Order of two Bloch levels at k = (1, 0) in a centred rectangular lattice with plane group cm

A particle in the infinite continuum has H = −∇² + V, with

V = 2 C₁ + 1.5 C₂ − C₃
C₁ = cos x cos y
C₂ = cos x sin y
C₃ = cos 2y

The coordinates are the phases bᵢ·r of the conventional cell's reciprocal basis, so ∇² = ∂x² + 2∂y², with energies in units of ħ²b₁²/2m. Reciprocal vectors G = (h, j) have integer entries with h + j even, and |G|² = h² + 2j².

At Bloch vector k = (1, 0), sector A is odd under (x, y) → (−x, y). Sector B is even under (−x, y). Bound their lowest levels, E_A and E_B, and Δ = E_B − E_A.

Bounds are rounded outwards (lower ones down, upper ones up). Percentages and bounds on Δ come from the printed numbers.

Term by term V ≥ −(2×1 + 1.5×1 + 1×1) = −4.5, and subdividing the cell proves V ≥ v = −3.19.

Sector A has symmetrized waves of kinetic energy 1, 6, 6, …, of which nine are needed.

function | kinetic energy t | mean square
f₁ = sin x | 1 | 1/2
f₂ = sin 2x sin y | 6 | 1/4
f₃ = sin 2x cos y | 6 | 1/4
f₄ = sin 3x | 9 | 1/2
f₅ = sin x sin 2y | 9 | 1/4
f₆ = sin x cos 2y | 9 | 1/4
f₇ = sin 3x sin 2y | 17 | 1/4
f₈ = sin 3x cos 2y | 17 | 1/4
f₉ = sin 2x cos 3y | 22 | 1/4

C₁f₁ = (1/2) f₃
C₂f₁ = (1/2) f₂
C₃f₁ = f₆
Vf₁ = 0.75 f₂ + f₃ − f₆
C₁f₃ = (1/4) f₁ + (1/4) f₄ + (1/4) f₆ + (1/4) f₈
C₂f₃ = (1/4) f₅ + (1/4) f₇
C₃f₃ = (1/2) f₃ + (1/2) f₉
Vf₃ = 0.5 f₁ − 0.5 f₃ + 0.5 f₄ + 0.375 f₅ + 0.5 f₆ + 0.375 f₇ + 0.5 f₈ − 0.5 f₉

So f₁ has energy θ = 1, and squared couplings (after normalization) w₂ = 0.75²/2 = 0.28125, w₃ = 1²/2 = 0.5 and w₆ = 1²/2 = 0.5. Orthogonal to f₁ and f₃, H ≥ t + v ≥ 6 − 3.19 = 2.81. So E = 0.643 is a lower bound if the Schur complement of H − E on f₁ and f₃ is nonnegative. Each other function lowers that by at most the product of its couplings over t + v − E, which leaves 1/2 × [[a, b], [b, c]], with
a = 0.357 − 0.28125/2.167 − 0.5/5.167 ≥ 0.1304
c = 2.4285 − 0.4453125/5.167 − 0.1953125/13.167 − 0.125/18.167 ≥ 2.3206
|b| = |0.5 + 0.25/5.167| ≤ 0.5484
As a > 0 and ac ≥ b², E_A ≥ 0.643. From above, f₁ + u f₃ has energy (1 + u + 2.75 u²)/(1 + 0.5 u²), and u = −0.22 gives E_A ≤ 0.892.

Sector B starts at t = 1, 2, 2, …, of which eight are needed.

function | t | mean square
g₁ = cos x | 1 | 1/2
g₂ = cos y | 2 | 1/2
g₃ = sin y | 2 | 1/2
g₄ = cos 2x cos y | 6 | 1/4
g₅ = cos 2x sin y | 6 | 1/4
g₆ = cos x cos 2y | 9 | 1/4
g₇ = cos x sin 2y | 9 | 1/4
g₈ = cos 3y | 18 | 1/2

C₁g₁ = (1/2) g₂ + (1/2) g₄
C₂g₁ = (1/2) g₃ + (1/2) g₅
C₃g₁ = g₆
Vg₁ = g₂ + 0.75 g₃ + g₄ + 0.75 g₅ − g₆
C₁g₂ = (1/2) g₁ + (1/2) g₆
C₂g₂ = (1/2) g₇
C₃g₂ = (1/2) g₂ + (1/2) g₈
Vg₂ = g₁ − 0.5 g₂ + g₆ + 0.75 g₇ − 0.5 g₈

Here θ = 1, and w₂ = 1² = 1, w₃ = 0.75² = 0.5625, w₄ = 1²/2 = 0.5, w₅ = 0.75²/2 = 0.28125 and w₆ = 1²/2 = 0.5. Keeping g₁ and g₂, with E = −1.5 below 2 − 3.19:
a = 2.5 − 0.5625/0.31 − 0.78125/4.31 − 0.5/7.31 ≥ 0.435
c = 3 − 0.78125/7.31 − 0.25/16.31 ≥ 2.877
|b| = |1 + 0.5/7.31| ≤ 1.069
As a > 0 and ac ≥ b², E_B ≥ −1.5. From above, g₁ + u g₂ has energy (1 + 2 u + 1.5 u²)/(1 + u²), and u = −0.78 gives E_B ≤ 0.22.

So far −2.392 ≤ Δ ≤ −0.423, which already puts B lower. Now let P project on a sector's n functions of least kinetic energy, listed above or not. Ritz's upper bound ignores the rest. Schur's lower bound keeps the couplings to them, but lowers V to −3.19 among them. Aronszajn's lowers W = V + 3.19 ≥ 0 to WP(PWP)⁻¹PW, and also bounds the second level, which Temple's inequality needs.

sector | n | Ritz (upper) | Schur | Aronszajn | Temple | (upper − best lower)/splitting | time
A | 1 | 1.00 | 0.55 | 0.60 | 0.29 | 44% | 4 ms
A | 3 | 0.85 | 0.72 | 0.73 | 0.69 | 13% | 4 ms
A | 8 | 0.7713 | 0.7699 | 0.7699 | 0.7658 | 0.15% | 4 ms
A | 19 | 0.7701282 | 0.7701258 | 0.7701259 | 0.7701087 | 0.00025% | 4 ms
B | 1 | 1.00 | −1.80 | −1.37 | no bound | 261% | 4 ms
B | 3 | 0.07 | −0.25 | −0.21 | −0.79 | 31% | 4 ms
B | 8 | −0.127 | −0.139 | −0.138 | −0.208 | 1.2% | 4 ms
B | 21 | −0.1367554 | −0.1367602 | −0.1367601 | −0.1368568 | 0.00052% | 5 ms

Hence −0.9068883 ≤ Δ ≤ −0.9068813, and B is lower. Among all the levels at this k (uncertified), E_A is band 2 and E_B is band 1.

First-order perturbation theory gives Δ = 0, missing the splitting. Second order gives 1 − 0.78125/5 − 0.5/8 ≈ 0.781 for A, which is provably too high, by about 1.2% of |Δ|. For B it gives 1 − 1.5625/1 − 0.78125/5 − 0.5/8 ≈ −0.781, which is provably too low, by about 71% of |Δ|.

Against E_A ≈ 0.770126 (from a more precise calculation), at n = 8 the Ritz value, 0.771284, is 0.001158 too high and the Schur bound, 0.769932, is 0.000194 too low. The omitted part of the state has mean kinetic energy 22 and mean potential −0.2 (uncertified), where the bound assumes −3.19. Giving every omitted function the least of their kinetic energies, 18, makes the Schur bound 0.769495, which multiplies its error by 3.3. Using the floor −4.5 instead makes the Schur bound 0.769827, which multiplies its error by 1.5.